Ising model on the honeycomb lattice, with J₁, W and h

The infinite honeycomb lattice consists of the integer points (x, y) with x − y not divisible by 3, with metric R² = x² + xy + y². Each site has a spin σ = ±1, and H = Σ J σᵢσⱼ + Σ W σᵢσⱼσₖ − Σ h σᵢ, counting each pair once, with couplings labelled by symmetry class. W acts on every image of the triangle (1,0), (2,0), (0,1) (3 per site).

class | R² | example | pairs per site
1 | 1 | (1,0) to (0,1) | 3/2

Bound the ground-state energy per site, E₀, for (J₁, W, h) = (4, −1, 1), (3, 1, 13), (5, 2, 7) and (3, 1, 3).

With spatial averages M = ⟨σ⟩, C = ⟨σᵢσⱼ⟩ and T = ⟨σᵢσⱼσₖ⟩, the energy per site is E = (3/2)J₁C₁ + 3WT − hM. An inequality that holds in every state of a small cluster can be averaged over all the cluster's symmetry images. That makes it a linear constraint on these moments in any configuration, periodic or not. Below, a, b, c, … are the values on a cluster's sites, in order, and brackets give the classes of their pairs. Each step adds a constraint that the last optimum violates, and minimizes E again. The steps were picked from a wider search, with the final certificate known.

For (4, −1, 1), E = −M + 6C₁ − 3T. Term by term, E ≥ −10 at the moments (M, C₁, T) = (1, −1, 1).
On the pair a (1,0), b (0,1) [in class 1], L₁ = ⟨(1−a)(1−b)⟩ = 1 − 2M + C₁ ≥ 0. It was −2 at the last optimum; now linear programming gives E ≥ −9 at (0, −1, 1).
On the triangle a (1,0), b (2,0), c (0,1), add these lines, whose means follow the arrows:
  −(b + c) → −2M
  ab + ac → 2C₁
  −2abc → −2T
Over 2³ states the least sum is −2, so L₂ = 1 − M + C₁ − T ≥ 0. It was −1; now E ≥ −8 at (−1, −1, 1).
On the sites of L₁, L₃ = ⟨(1+a)(1+b)⟩ = 1 + 2M + C₁ ≥ 0. It was −2; now E ≥ −6 at (0, −1, 0).
The certificate is E + 6 = 3L₂ + L₃ + 2(1 + C₁), in which no term is negative. From above, a search of periodic cells suggests σ = −1 only where x − y ≡ 1 mod 3 (2-site cell). Per cell 3 of 3 pairs are antiparallel, which matches the optimum, so E₀ = −6.
Relative to the ordering energy (a uniformly random configuration’s energy minus this one’s), 6, the gap went 67%, 50%, 33%, 0, and dropping one constraint reopens it to 50% (L₂) or 33% (L₃). For general couplings the multipliers are −3W on L₂, (−3W − h)/2 on L₃ and (3J₁ + 9W + h)/2 on (1 + C₁). Varying h alone, the proof holds for −3 ≤ h ≤ 3.

For (3, 1, 13), E = −13M + (9/2)C₁ + 3T. With L₁ to L₃, E ≥ −23/2 at (1, 1, −1).
On the sites of L₂, add:
  −(b + c) → −2M
  −(ab + ac) → −2C₁
  2abc → 2T
Over 2³ states the least sum is −2, so L₄ = 1 − M − C₁ + T ≥ 0. It was −2; now E ≥ −53/6 at (1/3, −1/3, −1).
On the centred triangle a (1,−1), b (1,0), c (2,0), d (0,1), add:
  −b → −M
  abc + abd + bcd → 3T
Over 2⁴ states the least sum is −2, so L₅ = 2 − M + 3T ≥ 0. It was −4/3; now E ≥ −8 at (1/2, 0, −1/2).
The certificate is E + 8 = (45/8)L₁ + (9/8)L₄ + (5/8)L₅. Take σ = −1 only at (0,1), (2,1), with periods (2,2), (−2,4) (8-site 2×2 cell). Per cell 6 of 12 pairs are antiparallel, which matches the optimum, so E₀ = −8.
Relative to the ordering energy, 8, the gap went 44%, 10%, 0, and dropping one constraint reopens it to 94% (L₁), 19% (L₄) or 10% (L₅). The simpler choice of σ = +1 everywhere has moments (1, 1, 1), so the certificate's nonzero term is L₅ = 4, and it lies (5/8)·4 = 5/2 above the lower bound.

For (5, 2, 7), E = −7M + (15/2)C₁ + 6T. With L₁ to L₅, E ≥ −23/2 at (0, −1, −2/3).
On the sites of L₂, add:
  b + c → 2M
  ab + ac → 2C₁
  2abc → 2T
Over 2³ states the least sum is −2, so L₆ = 1 + M + C₁ + T ≥ 0. It was −2/3; now E ≥ −19/2 at (1/5, −3/5, −3/5).
On a cluster of 10 sites, optimized weights (not listed), checked on all 2¹⁰ states, give L₇ = 7 + 3M + 5C₁ + 9T ≥ 0. It was −4/5; now E ≥ −9 at (1/4, −1/2, −7/12).
The certificate is E + 9 = (35/8)L₁ + (1/8)L₅ + (5/8)L₇. Take σ = −1 only where 2x − 5y ≡ 1, 2, 5, 13, 16, 17 mod 24 (16-site cell). Per cell 18 of 24 pairs are antiparallel, which matches the optimum, so E₀ = −9.
Relative to the ordering energy, 9, the gap went 28%, 5.6%, 0, and dropping one constraint reopens it to 51% (L₁), 1.1% (L₅) or 5.6% (L₇). As M = 1/4 − (5/16)L₁ − (3/16)L₅ + (1/16)L₇, any configuration within ε of E₀ has 1/4 − (3/2)ε ≤ M ≤ 1/4 + (1/10)ε.

For (3, 1, 3), E = −3M + (9/2)C₁ + 3T. With L₁ to L₇, E ≥ −69/14 at (1/7, −5/7, −3/7).
The certificate is E + 69/14 = (33/14)L₁ + (15/14)L₆ + (3/14)L₇. Take σ = −1 only where 7x − y ≡ 1, 4, 10, 14, 16, 20, 26, 29, 31, 35, 40, 44 mod 45 (30-site cell). Per cell 36 of 45 pairs are antiparallel, and the moments are (1/5, −3/5, −23/45), so −69/14 ≤ E₀ ≤ −29/6. The gap, (15/14)·(4/45) = 2/21, comes from L₆ = 4/45. The search did not close it.
Relative to the ordering energy, 29/6, the gap is 2.0%, and dropping one constraint widens it to 49% (L₁), 6.9% (L₆) or 5.5% (L₇). The simpler choice of σ = −1 only where 2x − 5y ≡ 1, 2, 5, 13, 16, 17 mod 24 (16-site cell) has moments (1/4, −1/2, −7/12), so the certificate's nonzero term is L₆ = 1/6, and it lies (15/14)·(1/6) = 5/28 above the lower bound.

The searches whose results were kept took 0.7 s.